Casimir bounds for spins 1 on a strip of 10 edge-sharing triangles

All 12 sites have spin s = 1. H = Σ J Sᵢ·Sⱼ over 21 bonds:
J = 4 on 1–2, 2–3, 3–4, 3–5, 5–6, 5–7, 6–7, 6–8, 7–8, 8–10, 9–10, 10–11, 11–12
J = 1 on 4–5, 8–9
J = −1 on 1–3, 2–4, 4–6, 7–9, 9–11, 10–12
Bound E₀, the lowest of its 531,441 energies, by splitting H into solvable pieces.

Bounds are rounded outwards (lower ones down, upper ones up). Gaps, the slack and its shares come from the printed numbers.

If H is a sum of pieces, E₀ is at least the sum of their lowest eigenvalues. S(A) sums the spins on the sites A, so S(A)² = Σ s(s+1) + 2Σ Sᵢ·Sⱼ. Two such spins of sizes a and b, coupled to c (written a ⊗ b → c), have S(A)·S(B) = [c(c+1) − a(a+1) − b(b+1)]/2. Images are under (1 12)(2 11)(3 10)(4 9)(5 8)(6 7).

Minimizing each bond, E₀ ≥ −13×4×1×(1 + 1) − 6×1×1 − 2×1×(1 + 1) = −114. That would need S₅·S(3,4,6,7) = −4×2 = −8, below its minimum −5.

A star is a site with some of its neighbours. A linear program shares the couplings among stars:
  4 S₃·S(2,4,5) ≥ −4×1×(3 + 1) = −16; likewise S₁₀·S(8,9,11)
  S₅·S(4,6,7) ≥ −1×(3 + 1) = −4; likewise S₈·S(6,7,9)
  2 S₆·S(5,7,8) ≥ −2×1×(3 + 1) = −8; likewise S₇·S(5,6,8)
  S₆·S(5,8) ≥ −1×(2 + 1) = −3; likewise S₇·S(5,8)
  4 S₁·S₂ ≥ −4×1×(1 + 1) = −8; likewise S₁₁·S₁₂
  −S₁·S₃ ≥ −1×1 = −1; likewise S₁₀·S₁₂
  −S₂·S₄ ≥ −1×1 = −1; likewise S₉·S₁₁
  −S₄·S₆ ≥ −1×1 = −1; likewise S₇·S₉
Pairs in several pieces get their full J: 2 + 2×1 = 4 on 5–6, 5–7; 2×2 = 4 on 6–7 (and pairs equivalent by symmetry). So E₀ ≥ −2×16 − 2×4 − 2×8 − 2×3 − 2×8 − 2×1 − 2×1 − 2×1 = −84. No weights do better: ⟨Sᵢ·Sⱼ⟩ = −2 on 1–2, 3–4, 5–7, 6–8, 9–10, 11–12; 1 on 1–3, 2–4, 4–6, 7–9, 9–11, 10–12; −1 on 2–3, 3–5, 4–5, 5–6, 6–7, 7–8, 8–9, 8–10, 10–11 obeys all such inequalities at this energy. But it makes S(3,4,5)² = 6 + 2×(−2 − 2×1) = −2, below its minimum 0.

Adding triangles:
  4 S₂·S(1,3) ≥ −4×1×(2 + 1) = −12; likewise S₁₁·S(10,12)
  3 S₃·S(4,5) ≥ −3×1×(2 + 1) = −9; likewise S₁₀·S(8,9)
  0.5 S(3,4,5)² ≥ 0; likewise S(8,9,10)²
  2 S₅·S(6,7) ≥ −2×1×(2 + 1) = −6; likewise S₈·S(6,7)
  S(5,6,7)² ≥ 0; likewise S(6,7,8)²
  −S₁·S₃ ≥ −1×1 = −1; likewise S₁₀·S₁₂
  −S₂·S₄ ≥ −1×1 = −1; likewise S₉·S₁₁
  −S₄·S₆ ≥ −1×1 = −1; likewise S₇·S₉
Pairs in several pieces get their full J: 3 + 1 = 4 on 3–4, 3–5; 2×2 = 4 on 5–6, 5–7, 6–7 (and pairs equivalent by symmetry). Subtract the squares' s(s+1) terms, 9×2 = 18. So E₀ ≥ −2×12 − 2×9 − 2×6 − 2×1 − 2×1 − 2×1 − 18 = −78. Bicliques such as S(1,4)·S(2,3) gain nothing.

S(A)², S(B)² and S(A)·S(B) commute, so mixed pieces are solvable too, bonded or not:
  (8/3) S₅·S(3,6,7) + (1/2) S(3,6,7)² is least at 1 ⊗ 2 → 1: (8/3)×(−3) + (1/2)×6 = −5 [2 images]
  (4/3) S(5,8)·S(6,7) + S(6,7)² is least at 2 ⊗ 2 → 0: (4/3)×(−6) + 6 = −2
  4 S₂·S(1,3) − (1/2) S(1,3)² is least at 1 ⊗ 2 → 1: 4×(−3) − (1/2)×6 = −15 [2 images]
  (1/3) S₃·S(4,5) ≥ −(1/3)×1×(2 + 1) = −1; likewise S₁₀·S(8,9)
  S₅·S(3,4) + (4/3) S(3,4)² is least at 1 ⊗ 0 → 1: 0 + (4/3)×0 = 0 [2 images]
  −S₆·S(3,4) + (1/2) S(3,4)² is least at 1 ⊗ 1 → 2: −1 + (1/2)×2 = 0 [2 images]
  −S₂·S₄ ≥ −1×1 = −1; likewise S₉·S₁₁
  −S₃·S₇ ≥ −1×1 = −1; likewise S₆·S₁₀
Pairs in several pieces get their full J: 8/3 + 1 + 1/3 = 4 on 3–4, 3–5; 1 − 1 = 0 on 3–6, 3–7; 8/3 + 4/3 = 4 on 5–6, 5–7; 2 + 2×1 = 4 on 6–7 (and pairs equivalent by symmetry). Subtract the squares' s(s+1) terms, (31/3)×2 = 62/3. So E₀ ≥ −2×5 − 2 − 2×15 − 2×1 − 2×1 − 2×1 − 62/3 = −206/3.

Any state's mean energy bounds E₀ from above. A collinear state with 2, 4, 5, 8, 9, 11 down frustrates 4–5, 4–6, 6–7, 7–9, 8–9 and gives −12×4 − 4×1 + 4×1 + 4 = −44. In a coupled state Sᵢ acts as gᵢS(A) (projection theorem), with g = 1 at first. Joining A to B adds the energy K times the product S(A)·S(B), where K = Σ J gᵢgⱼ over the bonds between them:
  Align S(1,3) to 2: g = 1/2, inner bonds −1×1 = −1.
  Align S(2,4) to 2: g = 1/2, inner bonds −1×1 = −1.
  Align S(5,8) to 2: g = 1/2.
  Align S(6,7) to 2: g = 1/2, inner bonds 4×1 = 4.
  Align S(9,11) to 2: g = 1/2, inner bonds −1×1 = −1.
  Align S(10,12) to 2: g = 1/2, inner bonds −1×1 = −1.
  S(5,8) with S(6,7), 2 ⊗ 2 → 0: product (0 − 6 − 6)/2 = −6, K = 4×4×(1/2)×(1/2) = 4, energy −24.
  S(1,3) with S(2,4), 2 ⊗ 2 → 0: product (0 − 6 − 6)/2 = −6, K = 3×4×(1/2)×(1/2) = 3, energy −18.
  S(9,11) with S(10,12), 2 ⊗ 2 → 0: product (0 − 6 − 6)/2 = −6, K = 3×4×(1/2)×(1/2) = 3, energy −18.
So E₀ ≤ −4×1 + 4 − 24 − 2×18 = −60, with S = 0.

method | certified E₀ | relative gap to −62.818
21 bonds | ≥ −114.000 | 81%
+ 98 stars | ≥ −84.000 | 34%
+ 10 triangles | ≥ −78.000 | 24%
+ 9 bicliques | ≥ −78.000 | 24%
15 pieces as above | ≥ −68.667 | 9.3%
best mixed pieces found on pairs, ≤ 6 connected sites, stars or bicliques (0.4 s) | ≥ −68.397 | 8.9%
SDP, ⟨O†O⟩ ≥ 0 for O linear in the spins (36 moments, <0.1 s) | ≥ −89.620 | 43%
SDP, O quadratic (1167 moments, 1 s) | ≥ −63.727 | 1.4%
collinear | ≤ −44.000 | 30%
coupled | ≤ −60.000 | 4.5%
matrix-product state (80 multiplets kept, S = 0, 0.8 s) | ≤ −62.818 | 0

Uncertified ⟨Sᵢ·Sⱼ⟩, averaged over images, in the matrix-product state (coupled state in brackets): −1.675 (−1.500) on 1–2, 0.927 (1.000) on 1–3, −1.219 (−1.500) on 2–3, 0.938 (1.000) on 2–4, −1.582 (−1.500) on 3–4, −0.728 (0.000) on 3–5, 0.508 (0.000) on 4–5, −0.098 (0.000) on 4–6, −1.235 (−1.500) on 5–6, −1.485 (−1.500) on 5–7, 0.774 (1.000) on 6–7. The last split's slack, −62.818 + 68.667 = 5.849, divides among its pieces by how far their means in that state (from unrounded correlations) exceed their minima:
piece | mean | minimum | share with images
S₅·S(3,4) + (4/3) S(3,4)² | 0.89 | 0 | 30%
4 S₂·S(1,3) − 0.5 S(1,3)² | −14.50 | −15 | 17%
(8/3) S₅·S(3,6,7) + 0.5 S(3,6,7)² | −4.51 | −5 | 17%
−S₃·S₇ | −0.66 | −1 | 12%
−S₆·S(3,4) + 0.5 S(3,4)² | 0.26 | 0 | 9%
(1/3) S₃·S(4,5) | −0.77 | −1 | 8%
(4/3) S(5,8)·S(6,7) + S(6,7)² | −1.71 | −2 | 5%
−S₂·S₄ | −0.938 | −1 | 2%